Building the Kantorovich potential of four electrons on 10 sites of a simple cubic lattice

A finite lattice model has four electrons, at most one per site. The sites are A (0,0,0), B (0,1,0), C (1,1,0), D (0,2,0), E (1,2,0), F (0,3,0), G (1,3,0), H (0,1,1), J (1,1,1), K (1,2,1). The Coulomb pair energy 36/r is rounded to w = 36, 25, 21, 18, 16, 15, 12, 11 at squared distances r² = 1, 2, 3, 4, 5, 6, 9, 10. The mean occupations are ρ = A 0.15, B 0.25, C 0.95, D 0.3, E 0.4, F 0.2, G 0.25, H 0.3, J 0.4, K 0.8. A plan is a mixture of configurations (lists of occupied sites) with these means, and V is the least mean repulsion of any plan. No quantum state with these occupations has less.

The pair energies are
   B  C  D  E  F  G  H  J  K
A 36 25 18 16 12 11 25 21 15
B    36 36 25 18 16 36 25 21
C       25 36 16 18 25 36 25
D          36 36 25 25 21 25
E             25 36 21 25 36
F                36 16 15 21
G                   15 16 25
H                      36 25
J                         36

Given any potential u on the sites, call a configuration's repulsion minus its sum of u its net energy. If c is the lowest of the 210 net energies, averaging gives V ≥ c + Σ u_i ρ_i. Start from the Fermi–Amaldi potential, 3/4 of Σ_{j≠i} w_ij ρ_j, rounded: u = A 58, B 79, C 63, D 74, E 85, F 59, G 62, H 70, J 80, K 64. The lowest is BEFJ, with c = 133 − 79 − 85 − 59 − 80 = −170, so V ≥ −170 + 276 = 106.

If every lowest configuration has at most k electrons in a set S, but ρ(S) > k, raising u on S by δ gains δ(ρ(S) − k), until a fuller configuration ties. Each step scans many sets for an S with a large gain. It lists the configurations that are lowest, then one that ties with them soonest and its present net energy.
1. S = CK has ρ = 1.75 but gets none from BEFJ. ACFK has 2 there, at 114 − 58 − 63 − 59 − 64 = −130, so δ = 40/2 = 20. Now u = (58, 79, 83, 74, 85, 59, 62, 70, 80, 84), c = −170, V ≥ 141.
2. S = CEJK has ρ = 2.55 but gets 2 from ACFK, BEFJ. BEJK has 3 there, at 168 − 79 − 85 − 80 − 84 = −160, so δ = 10. Now u = (58, 79, 93, 74, 95, 59, 62, 70, 90, 94), c = −190, V ≥ 146.5.
3. S = CDEGH has ρ = 2.2 but gets 1 from ACFK, BEFJ, BEJK. ACGK has 2 there, at 119 − 58 − 93 − 62 − 94 = −188, so δ = 2. Now u = (58, 79, 95, 76, 97, 59, 64, 72, 90, 94), c = −192, V ≥ 148.9.
4. S = CDJ has ρ = 1.65 but gets 1 from ACFK, ACGK, BEFJ, BEJK, CFHK, CGHK. ACDK has 2 there, at 133 − 58 − 95 − 76 − 94 = −190, so δ = 2. Now u = (58, 79, 97, 78, 97, 59, 64, 72, 92, 94), c = −194, V ≥ 150.2.
5. S = ABCHJ has ρ = 2.05 but gets 2 from ACDK, ACFK, ACGK, BEFJ, BEJK, CFHK, CGHK. ACEJ has 3 there, at 159 − 58 − 97 − 97 − 92 = −185, so δ = 9. Now u = (67, 88, 106, 78, 97, 59, 64, 81, 101, 94), c = −212, V ≥ 150.65.
6. S = BCDEH has ρ = 2.2 but gets at most 2 from ACDK, ACEJ, ACFK, ACGK, BCGJ, BEFJ, BEJK, CFHK, CGHK. CEHK has 3 there, at 168 − 106 − 97 − 81 − 94 = −210, so δ = 2. Now u = (67, 90, 108, 80, 99, 59, 64, 83, 101, 94), c = −216, V ≥ 151.05.
7. S = CDEFGJK has ρ = 3.3 but gets 3 from ACDK, ACEJ, BCGJ, BEFJ, BEJK, CEHK, CFHK, CGHK. CDJK has 4 there, at 168 − 108 − 80 − 101 − 94 = −215, so δ = 1. Now u = (67, 90, 109, 81, 100, 60, 65, 83, 102, 95), c = −219, V ≥ 151.35.
8. S = BCDEFGK has ρ = 3.15 but gets at most 3 from ACDK, ACEJ, BCGJ, BEFJ, BEJK, CDJK, CEHK, CFHK, CGHK. BCGK has 4 there, at 141 − 90 − 109 − 65 − 95 = −218, so δ = 1. Now u = (67, 91, 110, 82, 101, 61, 66, 83, 102, 96), c = −222, V ≥ 151.5.
9. S = ACEFGJK has ρ = 3.15 but gets 3 from ACDK, BCGJ, BCGK, BEFJ, BEJK, CDJK, CEHK, CFHK, CGHK. ACEJ has 4 there, at 159 − 67 − 110 − 101 − 102 = −221, so δ = 1. Now u = (68, 91, 111, 82, 102, 62, 67, 83, 103, 97), c = −225, V ≥ 151.65.

The lowest configurations can now be mixed into ρ, and such a plan attains the bound:
probability | configuration | repulsion | sum of u
0.2 | BCGK | 36 + 16 + 21 + 18 + 25 + 25 = 141 | 366
0.2 | CDJK | 25 + 36 + 25 + 21 + 25 + 36 = 168 | 393
0.2 | CEHK | 36 + 25 + 25 + 21 + 36 + 25 = 168 | 393
0.1 | ACDK | 25 + 18 + 15 + 25 + 25 + 25 = 133 | 358
0.1 | CEFJ | 36 + 16 + 36 + 25 + 25 + 15 = 153 | 378
0.05 | ACEJ | 25 + 16 + 21 + 36 + 36 + 25 = 159 | 384
0.05 | BEFJ | 25 + 18 + 25 + 25 + 25 + 15 = 133 | 358
0.05 | CFHK | 16 + 25 + 25 + 16 + 21 + 25 = 128 | 353
0.05 | CGHK | 18 + 25 + 25 + 15 + 25 + 25 = 133 | 358
Hence V = 0.2·141 + 0.2·168 + 0.2·168 + 0.1·133 + 0.1·153 + 0.05·159 + 0.05·133 + 0.05·128 + 0.05·133 = 151.65, which is 32.62 below the mean field, Σ_{i<j} w_ij ρ_i ρ_j ≈ 184.27. Relative to that 32.62, the gap was 140% initially, 16% after step 2, 3.1% after step 5, 0.92% after step 7 and 0.46% after step 8.

A state with this density exceeds V by its mean net energy above c. The next configurations are ACFK (1 above), ACGK (1 above), BCEJ (1 above), BCFK (1 above), CFJK (1 above) and BCJK (2 above), which ties with one other. So any state with this density, quantum or classical, whose repulsion is at most 151.75 has at least 90% of its probability on the twelve lowest ones.